Raising a lower bound with dressed operators: 5 electrons in 6 orbitals of BCl⁺ at 1.33 Å

BCl⁺, with its nuclei 1.33 Å apart along z. We keep 5 electrons in 6 localized ROHF/cc-pVTZ orbitals of the doublet, and freeze the other 16. Filled in the mean field: 1 = σ(B–Cl), 2 = πy(B–Cl). Half filled: 3 = sp(B). Empty: 4 = πx*(B–Cl), 5 = πy*(B–Cl), 6 = σ*(B–Cl).

Let a_p and b_p remove an up and a down electron from orbital p, and E_pq = a_p†a_q + b_p†b_q. Then H = Σ h_pq E_pq + ½ Σ (pq|rs) (E_pq E_rs − δ_qr E_ps) is defined by these rounded integrals, with h_pq = h_qp and (pq|rs) = (qp|rs) = (rs|pq). Any others are set to zero. That can drop small repulsion integrals, apart from their mean field, which we add to h. With that and the rounding, this H is only a model of the active space. Energies are in millihartree.
h11 = −3634, h22 = −2694, h33 = −2150, h44 = −2126, h55 = −2111, h66 = −1804, h13 = 127, h16 = 70, h25 = 2, h36 = −120
(11|11) = 752, (11|22) = 540, (11|33) = 389, (11|44) = 448, (11|55) = 448, (11|66) = 545, (22|22) = 517, (22|33) = 310, (22|44) = 366, (22|55) = 391, (22|66) = 439, (33|33) = 586, (33|44) = 444, (33|55) = 444, (33|66) = 388, (44|44) = 449, (44|55) = 408, (44|66) = 408, (55|55) = 449, (55|66) = 408, (66|66) = 457
(12|12) = 86, (13|13) = 17, (14|14) = 21, (15|15) = 21, (16|16) = 79, (23|23) = 7, (24|24) = 8, (25|25) = 72, (26|26) = 26, (34|34) = 62, (35|35) = 62, (36|36) = 32, (45|45) = 20, (46|46) = 33, (56|56) = 33
(11|13) = −67, (11|16) = −34, (11|25) = −4, (11|36) = 38, (22|13) = −36, (22|16) = −52, (22|25) = −54, (22|36) = 35, (33|13) = 14, (33|16) = 50, (33|25) = 78, (33|36) = −60, (44|16) = 30, (44|25) = 35, (55|16) = 30, (55|25) = 45, (66|13) = −31, (66|16) = −12, (66|25) = 2, (66|36) = 14
(12|15) = 8, (12|23) = 2, (12|26) = −15, (12|35) = 26, (12|56) = 42, (13|16) = 19, (13|25) = 15, (13|36) = −7, (14|34) = 21, (14|46) = 15, (15|23) = 8, (15|26) = 18, (15|35) = 21, (15|56) = 15, (16|25) = 56, (16|36) = −17, (23|26) = 8, (23|35) = 19, (23|56) = 6, (24|45) = 5, (25|36) = −15, (26|35) = 10, (26|56) = 2, (34|46) = 23, (35|56) = 23

E₀ is the lowest energy of this finite-basis H for 5 electrons with total spin 1/2. ⟨H⟩ is linear in the moments γ_pq = ⟨E_pq⟩ and Γ(pq|rs) = ⟨E_pq E_rs⟩ − δ_qr γ_ps, the spin-free one- and two-electron reduced density matrices (RDMs). As H is real, we can take the state to be real, with γ_pq = γ_qp and Γ(pq|rs) = Γ(rs|pq) = Γ(qp|sr). Minimizing ⟨H⟩ over all values of the moments that meet a chosen set of necessary conditions is a semidefinite program, and gives a lower bound (the variational 2-RDM method, or bootstrap).

Our operators are the excitations E_pq, the triplet excitations M_pq = √6 b_p†a_q, the singlet pairs S_pq = b_q a_p + b_p a_q, the triplet pairs T_pq = √6 a_q a_p, the hole pairs S† and T†, and c_p = √2 a_p and c†. The square roots only clear fractions. Averaging a state over all directions of its spin leaves γ and Γ unchanged, so we always do so, for trial states too. Then γ and Γ determine the averages of our operators' products. Normal ordering gives
⟨E_pq†E_rs⟩ = δ_pr γ_qs + Γ(qp|rs)
⟨M_pq†M_rs⟩ = 3δ_pr γ_qs − Γ(qp|rs) − 2Γ(qs|rp)
⟨S_pq†S_rs⟩ = Γ(pr|qs) + Γ(ps|qr)
⟨T_pq†T_rs⟩ = Γ(pr|qs) − Γ(ps|qr)
For holes, add 2δ_pq w_rs + 2δ_rs w_pq − δ_ps w_rq − δ_rq w_ps to each Γ(pq|rs), where w = δ − γ.

The N-representability conditions that we impose are:
- Sum rules, two for the number of electrons and one for the total spin: Σ γ_pp = 5, Σ_r Γ(pq|rr) = 4γ_pq and Σ Γ(pq|qp) = −4.
- Box bounds: 0 ≤ γ_pp ≤ 2, 0 ≤ Γ(pp|qq) ≤ 4, and any other γ is within ±1 and Γ within ±2.
- ⟨A†A⟩ ≥ 0 for each single operator A above.
- The square O†O has ⟨O†O⟩ ≥ 0 for every real combination O of the operators in a chosen basis, so that their moment matrix ⟨A†B⟩ is positive semidefinite. It has a block for each type of operator, and the constant 1 counts as type E. Complete blocks give the P (S, T), Q (S†, T†) and G (E, M) conditions.

This H is small enough to diagonalize, so we do that first. To make a trial state, we take the main kets of the exact lowest state, and optimize and round their amplitudes. This trial state, which we don't normalize, gives an upper bound. In its kets, pq creates the singlet pair a_p†b_q† + a_q†b_p†, pp creates a_p†b_p†, and a lone p creates a_p†.
ψ = 200|11 22 3⟩ − 14|11 55 3⟩ − 10|11 23 5⟩ − 5|22 66 3⟩ + 4|11 25 6⟩ + 4|22 44 1⟩ + 4|22 55 1⟩ − 3|11 66 3⟩ − 3|16 25 3⟩ + 2|11 56 2⟩ − 2|12 33 5⟩ + 2|12 56 3⟩ + 2|22 33 6⟩ − 2|22 44 3⟩ − 2|22 55 3⟩ − |22 66 1⟩
Its energy is U ≈ −10190.574, and its correlation energy, counted from its first ket, is 15.6. The orbitals hold 2.00, 1.98, 1.00, 0.00, 0.02 and 0.00 electrons. By the gap we mean U minus the lower bound, and by a gain or loss a rise or fall of the lower bound. We also solve with complete blocks beforehand, and use that bound and E₀ to judge our progress and decide when to stop.

We start with the operators that act only within orbitals {1, 6}, {2, 5} or {3, 4}:
Complete blocks: c, c†
Block E: 1, E11, E16, E22, E25, E33, E34, E43, E44, E52, E55, E61, E66
Block M: M11, M16, M22, M25, M33, M34, M43, M44, M52, M55, M61, M66
Block S: S11, S16, S22, S25, S33, S34, S44, S55, S66
Block S†: S11†, S16†, S22†, S25†, S33†, S34†, S44†, S55†, S66†
Block T: T16, T25, T34
Block T†: T16†, T25†, T34†
The bound is then −13101.

The solver's cost grows with the size of the moment matrix, so here we add dressed operators: fixed combinations of up to 5 terms, each of which takes only one row. To find candidates, we take the matrix that each block would have if it were complete, as 1 − θ times its value at the minimizer plus θ times its value in ψ. We search it for small submatrices with a negative eigenvalue, and round the lowest eigenvectors of the most promising. There are three ways to use each: imposing only its own square, adding it to the basis as one operator, so that it can mix with the others in its block, and adding each of its terms separately. Each way includes the one before. At each step we try each candidate as one operator, and keep the one that gains most. Afterwards we compare the three ways for the winner and a random sample of the others. Choices are made before rounding, and ties or very near ties are broken arbitrarily. Gains, losses and computed bounds follow from the rounded gaps, so a very small gain or loss shows as zero. Moments, matrix entries, weights and other diagnostics are each rounded from unrounded values, so they can disagree in the last digits, or show as zero when small. Numbers are computed in floating point unless they are called proved. Proved bounds are rounded outwards, and the windows between them come from the printed numbers, as do percentages. By the minimizer we mean the optimal moments, taken near their analytic centre if they aren't unique.

The dual solution is a certificate: it writes ⟨H⟩ as the bound plus nonnegative terms, such as weighted squares. A term's slack is its value in ψ, so the slacks add up to the gap and show where the bound, or ψ, falls short. In a tight certificate, an operator's square can therefore have a large weight only if the operator nearly annihilates ψ. A certificate's split into squares isn't unique, so squares that we quote in different places can come from different splits.

Step 1. The gap is 2910. We try 20 candidates, and show 5.
Slack in each block or other part of the certificate, leaving out any that rounds to zero: box bounds 2888, single operators 1, E 3, M 5, S 1, S† 1, T† 1, c 10.
The minimizer has Γ(11|13) = 2 (0.00 in ψ; coefficient −134 in ⟨H⟩, counting every term with this moment) and Γ(11|36) = −2 (0.00 in ψ; coefficient 76 in ⟨H⟩). For A = M13, B = M11 and C = M16,
⟨A†A⟩ = 3γ33 − 2Γ(11|33) − Γ(13|31) = 0.02
⟨A†B⟩ = 3γ13 − 3Γ(11|13) = −6.33, ⟨B†B⟩ = 3γ11 − 3Γ(11|11) = 0.02
⟨A†C⟩ = 3γ36 − 2Γ(11|36) − Γ(13|61) = 6.38, ⟨B†C⟩ = 3γ16 − 3Γ(11|16) = 0.00, ⟨C†C⟩ = 3γ66 − 2Γ(11|66) − Γ(16|61) = 0.03
So O = A + 0.7B − 0.7C has ⟨O†O⟩ = −18, against less than 0.1 in ψ.
θ | O | ⟨O†O⟩ | in ψ | gain from its square | as one operator | as separate terms
0 | M13 + 0.7 M11 − 0.7 M16 | −18 | <0.1 | 448 | 1178 | 1178
0 | S36 + 0.9 S13 + 0.8 S25 + 0.8 S44 + 0.8 S55 | −36 | 0.7 | 436 | 492 | 1431
0 | S13† − 0.9 S36† − 0.8 S11† + 0.8 S16† + 0.7 S33† | −34 | 0.8 | 632 | 747 | 1455
0.7 | S13† − 0.8 S11† + 0.7 S16† + 0.7 S33† − 0.7 S36† | −29 | 0.5 | 648 | 804 | 1455
0 | T35 + 0.7 T26 + 0.7 T56 | −11 | <0.1 | 160 | 160 | 167
We keep M13 + 0.7 M11 − 0.7 M16. Since M16 takes an electron from the nearly empty σ*(B–Cl), it nearly annihilates ψ, and its square averages to only 0.0047 there.

Step 2. The gap is 1732. We try 23 candidates, and show 6.
Slack by part: box bounds 1699, single operators 1, E 5, M 13, S 2, S† 1, c 11.
Terms with most slack, taking at most one from each block: 120(2 − Γ(33|36)) has 240; 70(2 + Γ(22|36)) has 140.
The off-diagonal moments that lower the minimizer's energy most, relative to ψ, are Γ(33|36) = 2 (0.00 in ψ; coefficient −120 in ⟨H⟩), Γ(13|22) = 2 (0.00 in ψ; coefficient −72 in ⟨H⟩), Γ(22|36) = −2 (0.00 in ψ; coefficient 70 in ⟨H⟩) and Γ(13|66) = 2 (0.00 in ψ; coefficient −62 in ⟨H⟩).
The minimizer has Γ(33|36) = 2 (0.00 in ψ; coefficient −120 in ⟨H⟩), γ33 = 1.00, γ36 = 0.15, γ66 = 0.02, Γ(33|33) = 0.01, Γ(33|66) = 0.03 and Γ(36|63) = −0.02. For O = S33† − 0.9 S36†,
⟨O†O⟩ = [4 − 4γ33 + 2Γ(33|33)] + 0.81[2 − γ33 − γ66 + Γ(33|66) + Γ(36|63)] − 1.8[2Γ(33|36) − 2γ36] = 0.02 + 0.80 − 6.66 = −5.84, against 0.82 in ψ.
θ | O | ⟨O†O⟩ | in ψ | gain from its square | as one operator | as separate terms
0.7 | E13 − 0.9 E36 + 0.8 E25 − 0.8 E66 + 0.6 E44 | −16 | <0.1 | 77 | 711 | 845
0.7 | E36 − 0.9 E33 + 0.5 E22 | −5.9 | 0.02 | 388 | 671 | 671
0 | S33† − 0.9 S36† | −5.8 | 0.82 | 190 | 526 | 526
0 | S13† + 0.9 S36† + 0.8 S22† + 0.8 S25† + 0.6 S55† | −32 | 1.9 | 142 | 578 | 830
0.7 | T35 + 0.7 T26 + 0.5 T15 + 0.5 T56 | −12 | <0.1 | 114 | 114 | 131
0 | T12† + T23† | −6.1 | 0.02 | 98 | 98 | 98
We keep E13 − 0.9 E36 + 0.8 E25 − 0.8 E66 + 0.6 E44. Since E25 puts an electron into the nearly full πy(B–Cl), it nearly annihilates ψ, and its square averages to only 0.016 there.

Step 3. The gap is 1021. We try 21 candidates, and show 6.
Off the diagonal, the energy is lowered most by Γ(22|36) = −2 (0.00 in ψ; coefficient 70 in ⟨H⟩), Γ(12|35) = −2 (0.00 in ψ; coefficient 52 in ⟨H⟩) and Γ(34|64) = −2 (0.00 in ψ; coefficient 46 in ⟨H⟩).
The minimizer has Γ(12|32) = −2 (0.00 in ψ; coefficient 4 in ⟨H⟩) and Γ(12|35) = −2 (0.00 in ψ; coefficient 52 in ⟨H⟩). For A = M23, B = M12 and C = M15,
⟨A†A⟩ = 3γ33 − 2Γ(22|33) − Γ(23|32) = 0.06
⟨A†B⟩ = −3Γ(12|32) = 6, ⟨B†B⟩ = 3γ22 − 2Γ(11|22) − Γ(12|21) = 0.05
⟨A†C⟩ = −2Γ(12|35) − Γ(15|32) = 6, ⟨B†C⟩ = 3γ25 − 2Γ(11|25) − Γ(12|51) = −0.01, ⟨C†C⟩ = 3γ55 − 2Γ(11|55) − Γ(15|51) = 0.01
So O = A − 0.7B − 0.7C has ⟨O†O⟩ = −17, against less than 0.1 in ψ.
θ | O | ⟨O†O⟩ | in ψ | gain from its square | as one operator | as separate terms
0 | E23 + 0.7 E15 + 0.7 E26 | −5.7 | 0.02 | 65 | 65 | 65
0 | M23 − 0.7 M12 − 0.7 M15 | −17 | <0.1 | 16 | 16 | 124
0 | S36 + 0.9 S13 + 0.8 S25 + 0.8 S44 + 0.8 S55 | −36 | 0.7 | 436 | 484 | 514
0.7 | S36 + 0.8 S25 + 0.8 S44 + 0.8 S55 + 0.7 S13 | −32 | 0.4 | 404 | 445 | 514
0.7 | T23† − 0.7 T12† + 0.7 T15† | −7.3 | 0.02 | 85 | 85 | 93
0.7 | T15† + T23† | −5.3 | 0.02 | 52 | 52 | 53
We keep S36 + 0.9 S13 + 0.8 S25 + 0.8 S44 + 0.8 S55.

Step 4. The gap is 537. We try 22 candidates, and show 5.
Slack by part: box bounds 510, single operators 2, E 6, M 10, S 6, S† 1, c† 2.
Terms with most slack: 46(2 + Γ(34|46)) has 92; 46(2 + Γ(35|56)) has 92.
The minimizer has Γ(23|62) = −2 (0.00 in ψ; coefficient 16 in ⟨H⟩), Γ(22|36) = −2 (0.00 in ψ; coefficient 70 in ⟨H⟩), γ22 = 1.95, γ66 = 0.01, Γ(22|22) = 1.93, Γ(33|66) = 0.01 and Γ(36|63) = 0.01. For O = M22 − M36,
⟨O†O⟩ = [3γ22 − 3Γ(22|22)] + [3γ66 − 2Γ(33|66) − Γ(36|63)] + 2[Γ(22|36) + 2Γ(23|62)] = 0.06 + 0.00 − 12.00 = −11.94, against less than 0.1 in ψ.
θ | O | ⟨O†O⟩ | in ψ | gain from its square | as one operator | as separate terms
0 | E23 + 0.7 E26 + 0.7 E56 | −5.6 | 0.02 | 48 | 48 | 56
0 | M23 − M26 + 0.8 M32 − 0.6 M62 | −30 | 4.2 | 41 | 41 | 87
0 | M22 − M36 | −12 | <0.1 | 48 | 217 | 217
0 | S13† − 0.9 S22† − 0.8 S36† + 0.6 S44† + 0.5 S55† | −25 | 3.2 | 4 | 24 | 32
0.7 | T35 + 0.8 T26 + 0.6 T56 | −10 | <0.1 | 81 | 81 | 85
We keep M22 − M36.

Step 5. The gap is 320. We try 24 candidates, and show 5.
Slack by part: box bounds 294, single operators 1, E 6, M 11, S 7, S† 1.
Terms with most slack: 36(2 + Γ(12|35)) has 72; 32(2 − Γ(25|63)) has 65.
Off the diagonal, the energy is lowered most by Γ(22|36) = −2 (0.00 in ψ; coefficient 70 in ⟨H⟩), Γ(12|35) = −2 (0.00 in ψ; coefficient 52 in ⟨H⟩), Γ(14|34) = −2 (−0.02 in ψ; coefficient 42 in ⟨H⟩) and Γ(15|35) = −2 (−0.02 in ψ; coefficient 42 in ⟨H⟩).
The minimizer has Γ(25|63) = 2 (0.00 in ψ; coefficient −30 in ⟨H⟩), γ55 = 0.04, γ66 = 0.02, Γ(25|52) = 0.00 and Γ(36|63) = 0.00. For O = E25 − E36,
⟨O†O⟩ = [γ55 + Γ(25|52)] + [γ66 + Γ(36|63)] − 2Γ(25|63) = 0.04 + 0.02 − 4.00 = −3.94, against 0.02 in ψ.
θ | O | ⟨O†O⟩ | in ψ | gain from its square | as one operator | as separate terms
0 | E25 − E36 | −3.9 | 0.02 | 63 | 187 | 187
0 | M12 + M23 − 0.9 M21 − 0.7 M32 | −27 | 1.5 | 25 | 25 | 91
0 | S26 − 0.8 S35 + 0.4 S23 | −2.1 | 0.21 | 82 | 82 | 123
0 | T13† + T25† | −7.9 | 0.01 | 7 | 9 | 9
0 | T23† + 0.9 T26† − 0.8 T12† + 0.6 T35† | −15 | 1.1 | 114 | 114 | 168
We keep E25 − E36.

Step 6. The gap is 133.0. We try 24 candidates, and show 5.
Slack by part: box bounds 113, single operators 1, E 5, M 10, S 3, S† 1.
Off the diagonal, the energy is lowered most by Γ(12|35) = −2 (0.00 in ψ; coefficient 52 in ⟨H⟩), Γ(14|34) = −2 (−0.02 in ψ; coefficient 42 in ⟨H⟩), Γ(15|35) = −2 (−0.02 in ψ; coefficient 42 in ⟨H⟩) and Γ(26|53) = −2 (0.00 in ψ; coefficient 20 in ⟨H⟩).
The minimizer has Γ(23|26) = −2 (0.00 in ψ; coefficient 16 in ⟨H⟩), γ22 = 1.97, γ33 = 0.99, γ66 = 0.02, Γ(22|22) = 1.96, Γ(33|66) = 0.00 and Γ(36|63) = 0.00. For O = S22† + 0.9 S36†,
⟨O†O⟩ = [4 − 4γ22 + 2Γ(22|22)] + 0.81[2 − γ33 − γ66 + Γ(33|66) + Γ(36|63)] + 3.6Γ(23|26) = 0.04 + 0.80 − 7.20 = −6.36, against 0.83 in ψ.
θ | O | ⟨O†O⟩ | in ψ | gain from its square | as one operator | as separate terms
0 | E21 + E35 | −4.0 | 0.03 | 70.9 | 70.9 | 70.9
0.7 | M35 + 0.9 M56 + 0.7 M26 − 0.4 M32 | −17 | 0.4 | 2.1 | 2.1 | 38.7
0 | S22† + 0.9 S36† | −6.4 | 0.83 | 20.3 | 24.4 | 24.4
0 | T25 − 0.8 T36 + 0.5 T13 | −10 | 0.8 | 7.8 | 9.1 | 9.7
0.7 | T25† + 0.9 T13† − 0.3 T36† | −9.2 | 0.28 | 8.0 | 9.2 | 9.7
We keep E21 + E35.

Step 7. The gap is 62.1. We try 20 candidates, and show 5.
Slack by part: box bounds 41, single operators 1, E 6, M 10, S 3, S† 1.
The minimizer has Γ(26|53) = −2 (0.00 in ψ; coefficient 20 in ⟨H⟩) and Γ(23|26) = −2 (0.00 in ψ; coefficient 16 in ⟨H⟩). For A = E26, B = E35, C = E32 and D = E56,
⟨A†A⟩ = γ66 + Γ(26|62) = 0.01
⟨A†B⟩ = Γ(26|53) = −2, ⟨B†B⟩ = γ55 + Γ(35|53) = 0.04
⟨A†C⟩ = Γ(23|26) = −2, ⟨B†C⟩ = γ25 + Γ(23|35) = −0.15, ⟨C†C⟩ = γ22 + Γ(23|32) = 0.98
⟨A†D⟩ = Γ(26|65) = 0.00, ⟨B†D⟩ = Γ(35|65) = 1.76, ⟨C†D⟩ = Γ(23|56) = 2, ⟨D†D⟩ = γ66 + Γ(56|65) = 0
So O = A + B + 0.9C − 0.9D has ⟨O†O⟩ = −13, against 0.7 in ψ.
θ | O | ⟨O†O⟩ | in ψ | gain from its square | as one operator | as separate terms
0.7 | E35 + 0.9 E26 − 0.8 E56 + 0.6 E32 | −10 | 0.3 | 10.1 | 31.1 | 40.0
0 | E26 + E35 + 0.9 E32 − 0.9 E56 | −13 | 0.7 | 13.8 | 31.7 | 40.0
0.7 | M35 + 0.9 M56 + 0.7 M26 − 0.4 M32 | −17 | 0.4 | 2.1 | 2.1 | 38.6
0 | M35 + 0.8 M56 + 0.6 M26 − 0.5 M32 − 0.4 M51 | −20 | 1.5 | 1.7 | 1.7 | 39.0
0.7 | T25† − 0.4 T36† | −2.7 | 0.49 | 10.4 | 12.2 | 12.2
We keep E26 + E35 + 0.9 E32 − 0.9 E56.

Step 8. The gap is 30.4. We try 21 candidates, and show 6.
Slack by part: box bounds 3.6, single operators 1.4, E 8.3, M 9.4, S 6.7, S† 0.9, T† 0.1.
The minimizer has Γ(26|53) = −1.48 (0.00 in ψ; coefficient 20 in ⟨H⟩), Γ(22|55) = 0.01, Γ(23|56) = −0.38, Γ(25|52) = 0.00, Γ(33|66) = 0.00 and Γ(36|63) = 0.00. For O = T25 − T36,
⟨O†O⟩ = [Γ(22|55) − Γ(25|52)] + [Γ(33|66) − Γ(36|63)] − 2[Γ(23|56) − Γ(26|53)] = 0.01 + 0.00 − 2.20 = −2.19, against 0.02 in ψ.
θ | O | ⟨O†O⟩ | in ψ | gain from its square | as one operator | as separate terms
0 | S13 − S36 + S44 − S55 | −29 | 1.0 | 2.3 | 10.9 | 10.9
0.7 | S36 − 0.7 S44 + 0.7 S55 | −10 | <0.1 | 2.4 | 10.9 | 10.9
0 | S36 + S55 | −7.0 | 0.02 | 2.3 | 10.9 | 10.9
0 | S13† + 0.5 S44† − 0.5 S55† | −6.0 | 2.0 | 1.8 | 4.9 | 4.9
0 | T25 − T36 | −2.2 | 0.02 | 1.1 | 1.2 | 1.2
0.7 | T25 − 0.9 T36 + 0.2 T13 | −2.7 | 0.14 | 1.5 | 1.5 | 2.0
We keep S13 − S36 + S44 − S55.

Step 9. The gap is 19.49. We try 14 candidates, and show 4.
Slack by part: single operators 1.1, E 5.9, M 8.4, S 3.2, S† 0.8, T† 0.1.
The minimizer has γ55 = 0.041 (0.018 in ψ) and Γ(12|35) = −0.033 (−0.001 in ψ; coefficient 52 in ⟨H⟩). For A = T13† and B = T25†,
⟨A†A⟩ = 6 − 3γ11 − 3γ33 + Γ(11|33) − Γ(13|31) = 0.01
⟨A†B⟩ = Γ(12|35) − Γ(15|32) = −0.056, ⟨B†B⟩ = 6 − 3γ22 − 3γ55 + Γ(22|55) − Γ(25|52) = 0.01
So O = A + B has ⟨O†O⟩ = −0.092, against 0.011 in ψ.
θ | O | ⟨O†O⟩ | in ψ | gain from its square | as one operator | as separate terms
0 | E23 − 0.9 E12 − 0.5 E65 | −0.67 | 0.017 | 0.72 | 1.01 | 2.18
0 | M12 + M23 | −1.6 | 0.02 | 0.68 | 0.68 | 0.68
0.7 | S35 + 0.7 S56 + 0.5 S26 + 0.1 S12 + 0.1 S23 | −0.10 | 0.014 | 2.81 | 2.81 | 4.48
0 | T13† + T25† | −0.092 | 0.011 | 0.29 | 0.63 | 0.63
We keep S35 + 0.7 S56 + 0.5 S26 + 0.1 S12 + 0.1 S23. To see why S35 and S23 go together, note that S35|11 23 5⟩ = S23|11 22 3⟩. These kets have amplitudes −10 and 200 in ψ, so they cancel in S35 + 0.05 S23. Its square averages to 0.0054 in ψ, against 0.0085 for S35 alone.

Step 10. The gap is 16.68. We try 14 candidates, and show 6.
Terms with most slack: the square of E16 − 0.69 E36 − 0.45 E11 + 0.66 + … with weight 270 has 3.4; the square of M16 − 0.43 M11 + 0.36 M13 + 0.31 M36 + … with weight 88 has 2.2; the square of S55 + 0.78 S25 + 0.59 S44 − 0.57 S66 + … with weight 36 has 2.1.
The minimizer has Γ(12|35) = −0.035 (−0.001 in ψ; coefficient 52 in ⟨H⟩) and γ55 = 0.038 (0.018 in ψ). For A = T13† and B = T25†,
⟨A†A⟩ = 6 − 3γ11 − 3γ33 + Γ(11|33) − Γ(13|31) = 0.01
⟨A†B⟩ = Γ(12|35) − Γ(15|32) = −0.055, ⟨B†B⟩ = 6 − 3γ22 − 3γ55 + Γ(22|55) − Γ(25|52) = 0.01
So O = A + B has ⟨O†O⟩ = −0.090, against 0.011 in ψ.
θ | O | ⟨O†O⟩ | in ψ | gain from its square | as one operator | as separate terms
0 | M12 + M23 | −1.4 | 0.02 | 0.59 | 0.59 | 0.60
0 | S56 + 0.1 S12 | −0.020 | 0.0084 | 0.94 | 0.97 | 1.07
0 | S13† − S22† | −0.92 | 0.018 | 0.60 | 1.74 | 1.74
0.7 | S13† − 0.9 S22† | −0.83 | 0.014 | 0.60 | 1.74 | 1.74
0 | T25 − T36 | −0.56 | 0.019 | 0.59 | 1.11 | 1.11
0 | T13† + T25† | −0.090 | 0.011 | 0.30 | 0.52 | 0.52
We keep S13† − S22†.

Step 11. The gap is 14.94. We try 21 candidates, and show 6.
Off the diagonal, the energy is lowered most by γ36 = 0.04 (0.00 in ψ; coefficient −240 in ⟨H⟩), Γ(16|25) = −0.14 (−0.08 in ψ; coefficient 112 in ⟨H⟩) and Γ(16|22) = 0.04 (0.00 in ψ; coefficient −104 in ⟨H⟩).
The minimizer has γ55 = 0.031 (0.018 in ψ) and Γ(15|32) = 0.019 (0.002 in ψ; coefficient 16 in ⟨H⟩). For A = T13† and B = T25†,
⟨A†A⟩ = 6 − 3γ11 − 3γ33 + Γ(11|33) − Γ(13|31) = 0.002
⟨A†B⟩ = Γ(12|35) − Γ(15|32) = −0.030, ⟨B†B⟩ = 6 − 3γ22 − 3γ55 + Γ(22|55) − Γ(25|52) = 0.006
So O = A + 0.9B has ⟨O†O⟩ = −0.047, against 0.010 in ψ.
θ | O | ⟨O†O⟩ | in ψ | gain from its square | as one operator | as separate terms
0 | E23 + 0.2 E53 | −0.027 | 0.015 | 0.48 | 0.58 | 0.68
0 | S12† + 0.1 S56† | −0.022 | 0.0088 | 1.07 | 1.07 | 1.15
0.7 | S12† + 0.06 S56† | −0.018 | 0.0017 | 1.03 | 1.03 | 1.15
0 | T36 − 0.9 T25 | −0.11 | 0.017 | 0.04 | 0.56 | 0.56
0 | T13† + 0.9 T25† | −0.047 | 0.010 | 0.10 | 0.24 | 0.24
0.7 | T13† + 0.9 T25† + 0.5 T16† | −0.052 | 0.0078 | 0.13 | 0.24 | 0.24
We keep S12† + 0.1 S56†.

Step 12. The gap is 13.87. We try 22 candidates, and show 6.
The minimizer has Γ(23|35) = −0.166 (−0.10 in ψ; coefficient 38 in ⟨H⟩), Γ(23|32) = −0.993 (−0.983 in ψ; coefficient 7 in ⟨H⟩), γ33 = 0.993 and Γ(35|53) = −0.02. For O = E23 + 0.2 E53,
⟨O†O⟩ = [γ33 + Γ(23|32)] + 0.04[γ33 + Γ(35|53)] + 0.4Γ(23|35) = 0.000 + 0.039 − 0.066 = −0.027, against 0.015 in ψ.
θ | O | ⟨O†O⟩ | in ψ | gain from its square | as one operator | as separate terms
0 | E23 + 0.2 E53 | −0.027 | 0.015 | 0.58 | 0.88 | 1.01
0 | M26 + 0.6 M35 − 0.3 M23 − 0.1 M32 − 0.1 M51 | −0.046 | 0.054 | 0.07 | 0.07 | 0.22
0.7 | M14 − 0.4 M34 − 0.02 M43 | −0.0077 | 0.00056 | 0.17 | 0.18 | 0.18
0 | S56 + 0.1 S12 | −0.0084 | 0.0084 | 0.24 | 0.48 | 0.63
0.7 | S56 − 0.8 S35 − 0.7 S26 − 0.05 S23 + 0.04 S12 | −0.038 | 0.0027 | 0.70 | 0.71 | 1.18
0.7 | S23† + 0.12 S35† | −0.022 | 0.0062 | 0.56 | 0.61 | 0.68
We keep E23 + 0.2 E53. Note that E23|11 23 5⟩ = 2 E53|11 22 3⟩. These kets have amplitudes −10 and 200 in ψ, so they cancel in E23 + 0.1 E53. Its square averages to 0.0055 in ψ, against 0.016 for E23 alone.

Step 13. The gap is 12.99. We try 22 candidates, and show 6.
Slack by part: single operators 0.6, E 4.9, M 3.3, S 2.4, S† 1.7, T† 0.1.
The minimizer has Γ(36|55) = 0.021 (0.002 in ψ; coefficient 0 in ⟨H⟩) and Γ(25|63) = −0.012 (−0.002 in ψ; coefficient −30 in ⟨H⟩). For A = S35, B = S56 and C = S26,
⟨A†A⟩ = Γ(33|55) + Γ(35|53) = 0
⟨A†B⟩ = Γ(35|56) + Γ(36|55) = 0.010, ⟨B†B⟩ = Γ(55|66) + Γ(56|65) = 0.005
⟨A†C⟩ = Γ(23|65) + Γ(25|63) = −0.012, ⟨B†C⟩ = Γ(25|66) + Γ(26|65) = 0.000, ⟨C†C⟩ = Γ(22|66) + Γ(26|62) = 0.001
So O = A − 0.9B + 0.8C has ⟨O†O⟩ = −0.033, against 0.0074 in ψ.
θ | O | ⟨O†O⟩ | in ψ | gain from its square | as one operator | as separate terms
0 | E12 + 0.7 E65 | −0.011 | 0.0049 | 0.29 | 0.98 | 1.08
0.7 | M26 + 0.6 M35 − 0.05 M32 − 0.04 M51 | −0.052 | 0.010 | 0.07 | 0.07 | 0.12
0 | S35 − 0.9 S56 + 0.8 S26 | −0.033 | 0.0074 | 0.39 | 0.42 | 0.88
0 | S22† + 0.6 S11† + 0.2 S36† + 0.1 S55† | −0.025 | 0.041 | 0.05 | 0.69 | 0.69
0.7 | T36 − 0.9 T25 | −0.15 | 0.017 | 0.09 | 0.66 | 0.66
0.7 | T13† + 0.9 T25† + 0.7 T16† | −0.043 | 0.0076 | 0.10 | 0.27 | 0.27
We keep E12 + 0.7 E65.

Step 14. The gap is 12.01. We try 24 candidates, and show 6.
Terms with most slack: the square of E16 − 0.71 E36 + 0.33 E33 + 0.45 + … with weight 267 has 2.4; the square of M13 − 0.87 M66 − 0.71 M36 + 0.52 M16 + … with weight 60 has 1.0.
The minimizer has Γ(11|55) = 0.046 (0.033 in ψ) and Γ(15|35) = −0.06 (−0.02 in ψ; coefficient 42 in ⟨H⟩). For A = M15, B = M53 and C = M62,
⟨A†A⟩ = 3γ55 − 2Γ(11|55) − Γ(15|51) = 0
⟨A†B⟩ = −3Γ(15|35) = 0.17, ⟨B†B⟩ = 3γ33 − 2Γ(33|55) − Γ(35|53) = 2.97
⟨A†C⟩ = −Γ(15|26) − 2Γ(16|25) = 0.24, ⟨B†C⟩ = −2Γ(23|56) − Γ(26|53) = 0.00, ⟨C†C⟩ = 3γ22 − 2Γ(22|66) − Γ(26|62) = 5.92
So O = A − 0.06B − 0.04C has ⟨O†O⟩ = −0.019, against 0.0070 in ψ.
θ | O | ⟨O†O⟩ | in ψ | gain from its square | as one operator | as separate terms
0 | E26 + 0.5 E15 + 0.2 E53 + 0.1 E32 | −0.031 | 0.035 | 0.36 | 0.57 | 2.37
0.7 | E26 + 0.06 E53 | −0.013 | 0.0014 | 0.78 | 1.10 | 1.34
0 | M15 − 0.06 M53 − 0.04 M62 − 0.03 M51 | −0.024 | 0.0088 | 1.00 | 1.00 | 1.13
0 | M15 − 0.06 M53 − 0.04 M62 | −0.019 | 0.0070 | 0.65 | 0.65 | 0.75
0.7 | S12† + 0.04 S56† + 0.02 S35† | −0.0023 | 0.00006 | 0.06 | 0.21 | 0.21
0 | T13† + T25† | −0.042 | 0.011 | 0.11 | 0.20 | 0.20
We keep E26 + 0.06 E53. Note that E26|11 25 6⟩ = −E53|11 22 3⟩ and E26|11 56 2⟩ = −E53|11 22 3⟩. In ψ, |11 25 6⟩, |11 56 2⟩ and |11 22 3⟩ have amplitudes 4, 2 and 200, so they cancel in E26 + 0.03 E53. Its square averages to 0.00050 in ψ, against 0.0014 for E26 alone.

Step 15. The gap is 10.91. We try 23 candidates, and show 5.
Off the diagonal, the energy is lowered most by γ36 = 0.020 (0.002 in ψ; coefficient −240 in ⟨H⟩), Γ(16|25) = −0.107 (−0.079 in ψ; coefficient 112 in ⟨H⟩), Γ(16|22) = 0.024 (−0.002 in ψ; coefficient −104 in ⟨H⟩) and Γ(25|25) = −0.169 (−0.138 in ψ; coefficient 72 in ⟨H⟩).
The minimizer has Γ(36|55) = 0.013 (0.002 in ψ; coefficient 0 in ⟨H⟩) and Γ(25|36) = 0.10 (0.03 in ψ; coefficient −30 in ⟨H⟩). For A = S35, B = S56, C = S26 and D = S23,
⟨A†A⟩ = Γ(33|55) + Γ(35|53) = 0
⟨A†B⟩ = Γ(35|56) + Γ(36|55) = 0.007, ⟨B†B⟩ = Γ(55|66) + Γ(56|65) = 0.002
⟨A†C⟩ = Γ(23|65) + Γ(25|63) = −0.008, ⟨B†C⟩ = Γ(25|66) + Γ(26|65) = 0.002, ⟨C†C⟩ = Γ(22|66) + Γ(26|62) = 0.00
⟨A†D⟩ = Γ(23|35) + Γ(25|33) = −0.09, ⟨B†D⟩ = Γ(25|36) + Γ(26|35) = 0.05, ⟨C†D⟩ = Γ(22|36) + Γ(23|62) = 0.01, ⟨D†D⟩ = Γ(22|33) + Γ(23|32) = 0.99
So O = A − 0.7B + 0.4C + 0.1D has ⟨O†O⟩ = −0.031, against 0.0064 in ψ.
θ | O | ⟨O†O⟩ | in ψ | gain from its square | as one operator | as separate terms
0 | E15 + 0.7 E35 + 0.1 E32 + 0.1 E53 + 0.05 E51 | −0.022 | 0.014 | 0.35 | 0.84 | 2.78
0.7 | E15 + 0.4 E35 + 0.3 E12 − 0.3 E23 + 0.05 E32 | −0.018 | 0.0021 | 0.36 | 0.59 | 2.87
0 | S35 − 0.7 S56 + 0.4 S26 + 0.1 S23 | −0.031 | 0.0064 | 0.49 | 0.54 | 1.03
0.7 | S56 − 0.8 S35 − 0.5 S26 − 0.06 S23 + 0.03 S12 | −0.031 | 0.0027 | 0.51 | 0.51 | 1.03
0.7 | T34 + 0.9 T14 + 0.8 T46 | −0.0030 | 0.00019 | 0.01 | 0.01 | 0.01
We keep E15 + 0.7 E35 + 0.1 E32 + 0.1 E53 + 0.05 E51.

Step 16. The gap is 10.07. We try 21 candidates, and show 4.
The minimizer has Γ(13|16) = −0.05 (−0.01 in ψ; coefficient 38 in ⟨H⟩) and Γ(11|13) = 0.007 (−0.001 in ψ; coefficient −134 in ⟨H⟩). For A = S11†, B = S13† and C = S36†,
⟨A†A⟩ = 4 − 4γ11 + 2Γ(11|11) = 0.007
⟨A†B⟩ = −2γ13 + 2Γ(11|13) = 0.003, ⟨B†B⟩ = 2 − γ11 − γ33 + Γ(11|33) + Γ(13|31) = 0.008
⟨A†C⟩ = 2Γ(13|16) = −0.100, ⟨B†C⟩ = −γ16 + Γ(13|36) + Γ(16|33) = 0.04, ⟨C†C⟩ = 2 − γ33 − γ66 + Γ(33|66) + Γ(36|63) = 1.01
So O = A − 0.5B + 0.1C has ⟨O†O⟩ = −0.0079, against 0.010 in ψ.
θ | O | ⟨O†O⟩ | in ψ | gain from its square | as one operator | as separate terms
0 | E23 − 0.6 E56 − 0.5 E12 + 0.1 E53 | −0.014 | 0.0059 | 0.48 | 0.74 | 1.26
0 | S35 − S56 + 0.1 S23 − 0.05 S12 | −0.025 | 0.0083 | 0.44 | 0.45 | 1.11
0 | S11† − 0.5 S13† + 0.1 S36† + 0.03 S66† | −0.011 | 0.0071 | 0.17 | 0.36 | 0.36
0 | S11† − 0.5 S13† + 0.1 S36† | −0.0079 | 0.010 | 0.07 | 0.36 | 0.36
We keep E23 − 0.6 E56 − 0.5 E12 + 0.1 E53.

Step 17. The gap is 9.33. We try 21 candidates, and show 6.
Slack by part: single operators 0.6, E 3.6, M 2.2, S 1.7, S† 1.2.
θ | O | ⟨O†O⟩ | in ψ | gain from its square | as one operator | as separate terms
0 | E35 − 0.7 E15 + 0.2 E21 + 0.1 E32 | −0.016 | 0.010 | 0.21 | 0.61 | 1.15
0.7 | E15 − 0.7 E26 − 0.5 E35 − 0.04 E32 − 0.02 E62 | −0.014 | 0.0022 | 0.25 | 0.67 | 2.02
0 | M26 + 0.9 M15 − 0.07 M62 − 0.06 M51 | −0.023 | 0.011 | 0.21 | 0.21 | 0.22
0.7 | S35 + 0.8 S26 + 0.06 S23 | −0.018 | 0.0038 | 0.63 | 0.70 | 0.78
0 | S11† − 0.7 S13† + 0.1 S36† | −0.0077 | 0.010 | 0.07 | 0.32 | 0.32
0.7 | S11† + 0.04 S36† + 0.03 S66† + 0.013 S44† + 0.01 S55† | −0.0041 | 0.00059 | 0.14 | 0.32 | 0.32
We keep S35 + 0.8 S26 + 0.06 S23.

With 17 dressed operators, the bound is −10199.20 and the gap is 8.63. We stop here to keep the program small. The operators' squares alone would leave a gap of 1519, and their separate terms (25 new operators) would leave 6.83.
For comparison, a greedy search with up to 17 plain operators, which also adds many operators at once and prunes them, picks these, with the gap after each: M13 → 1732; E36 → 1061; M36 → 776; S36 → 512; S13† → 270.3; E13 → 108.0; T13† → 35.6; T36 → 19.60; S13 → 16.34; M63 → 14.21; M31 → 13.35; S12† and S56† → 12.20; S23, S26 and S35 → 10.67; S36† → 10.21.

Completing every block, which gives all of P, Q and G, would leave a gap of 3.89. Adding the T1 and T2 conditions as well, ⟨O†O + OO†⟩ ≥ 0 for every cubic O, would leave 0.926.

The sum-of-squares certificate for the conditions that we chose, rounded to rational numbers and verified in exact arithmetic, proves E₀ ≥ −10199.21. These are some of its main squares:
weight | operator | slack
478 | E16 − 0.31 E36 + 0.23 E13 + 0.2 E33 + … | 0.8
98 | S66 + 0.51 S36 + 0.2 S16 + 0.08 S55 + … | 0.5
88 | E13 + 0.7 E55 − 0.66 E11 + 0.66 E33 + … | 0.6
49 | S55 + 0.58 S33 + 0.43 S25 − 0.23 S36 + … | 0.4
41 | S22† + 0.58 S11† + 0.45 S13† − 0.21 S16† + … | 0.3
27 | S33 − 0.62 S36 − 0.55 S55 − 0.11 S16 + … | 0.1
Note that E33|11 22 3⟩ = 0.5 E11|11 22 3⟩. So this ket of ψ is annihilated by E33 − 0.5 E11. Its square averages to 0.003 in ψ, against 1.0 for E33 alone.

With the trial state, we have proved −10199.21 ≤ E₀ ≤ −10190.57, a window of 8.64, or 55% of ψ's correlation energy. Our earlier diagonalization gave E₀ ≈ −10191.09, so the lower bound is off by 8.12 and the upper by 0.52.